Lowest level of a nonomino with free, attractive and repulsive walls

· · A · ·
· B C · ·
D E F G H
I · · · ·

In the union of these 9 unit squares, a particle has the energy ∫|∇ψ|² + ∮αψ², so that ∂ψ/∂n + αψ = 0 on the boundary. Here α = 1 along the top of D; α = −1 along the left of A; and α = 0 (free, or Neumann) on every other wall. Bound the lowest eigenvalue λ, in the continuum, and decide its sign. Where is the coarse lower bound's slack?

Bounds are rounded outwards (lower ones down, upper ones up). Gaps come from the printed numbers.

A constant ψ gives λ ≤ (1×1 − 1×1)/9 = 0. Along a straight run of squares, the energy per unit probability is at least the lowest level of an interval with the same length and end coefficients.

direction | runs | length | α at the ends | level ≥
along x | A | 1 | −1, 0 | −1.440
along x | BC | 2 | 0, 0 | 0
along x | DEFGH | 5 | 0, 0 | 0
along x | I | 1 | 0, 0 | 0
along y | ACF | 3 | 0, 0 | 0
along y | BE | 2 | 0, 0 | 0
along y | DI | 2 | 0, 1 | 0.289
along y | G, H | 1 | 0, 0 | 0

No square's two runs are cheaper than A's, so slicing gives λ ≥ −1.44.

From above, try a piecewise bilinear ψ with these corner values:

 ·  · 20 10  ·  ·
 ·  4  9  9  ·  ·
 1  3  4  4  2  2
 2  2  3  3  2  2
 2  2  ·  ·  ·  ·

Summed over A to I, ∫|∇ψ|² = (466 + 124 + 150 + 10 + 12 + 6 + 16 + 0 + 0)/6 = 392/3 and ∫ψ² = (5392 + 958 + 1596 + 148 + 330 + 444 + 280 + 144 + 144)/36 = 2359/9. The integral of ψ² is 661/3 where α = −1 and 13/3 where α = 1. So λ ≤ −768/2359 ≤ −0.3255.

Hersch's method gives each shared edge its own number p, and adds p∫ψ² over that edge to the energy on one side and −p∫ψ² on the other, which changes nothing in total. Each square then separates into intervals with these Robin coefficients at their ends (α at walls), and λ is at least the lowest square's level. The table gives each interval's two coefficients and its ground state, with rounded constants and coordinates measured within the square, and adds up the exact levels, each rounded down.

square | x ends: ground state | y ends: ground state | level ≥
A | (−1, 0): cosh(1.20(1−x)) | (1.1, 0): cos(0.890(1−y)) | −1.440 + 0.792 = −0.648
B | (0, −0.9): cosh(1.12x) | (0.8, 0): cos(0.791(1−y)) | −1.247 + 0.625 = −0.622
C | (0.9, 0): cos(0.827(1−x)) | (1, −1.1): cosh(1.11y + 1.5) | 0.684 − 1.239 = −0.555
D | (0, −1.2): cosh(1.37x) | (0.5, 1): cos(1.14y − 0.41) | −1.869 + 1.291 = −0.578
E | (1.2, −0.2): sin(0.751x + 0.56) | (0, −0.8): cosh(1.03y) | 0.564 − 1.066 = −0.502
F | (0.2, 0.7): cos(0.889x − 0.22) | (0, −1): cosh(1.20y) | 0.789 − 1.440 = −0.651
G | (−0.7, 0.5): cosh(0.767(1−x) + 0.78) | (0, 0): 1 | −0.588
H | (−0.5, 0): cosh(0.772(1−x)) | (0, 0): 1 | −0.596
I | (0, 0): 1 | (0, −0.5): cosh(0.772y) | −0.596

Hence λ ≥ −0.651, set by F. Subdividing tightens this. Each row below uses the optimal p on its grid for the lower bound, and Rayleigh–Ritz with piecewise biquadratic functions for the upper one. The best trial state's kinetic energy is 0.814. Graded parts grow as 1:3:5:… from both ends.

parts per side | numbers p | functions | lower | upper | gap/kinetic energy | time
1 | 9 | 55 | −0.629 | −0.517 | 14% | 7 ms
2 equal | 54 | 181 | −0.583 | −0.533 | 6.1% | 10 ms
4 graded | 252 | 649 | −0.556 | −0.541 | 1.8% | 30 ms
8 graded | 1080 | 2449 | −0.5471 | −0.5434 | 0.45% | 0.1 s
16 graded | 4464 | 9505 | −0.54466 | −0.54374 | 0.11% | 0.4 s

The attraction pulls λ below zero, which the bilinear trial state is the first to prove.

With undivided squares, the best p makes all 9 levels equal, and their Lagrange multipliers act as probabilities. On the best trial state the 9 inequalities have a total slack of −0.54374 − (−0.629) ≈ 0.085. The shares, uncertified, are:

square | multiplier | trial probability | slack
A | 75.4% | 72.8% | 40.3%
C | 15.0% | 14.4% | 35.8%
B | 4.5% | 6.4% | 19.7%
F | 2.1% | 2.5% | 1.2%
E | 1.5% | 1.7% | 0.4%
G | 0.8% | 1.1% | 1.3%
D | 0.3% | 0.4% | 1.1%
the other two together | 0.4% | 0.7% | 0.2%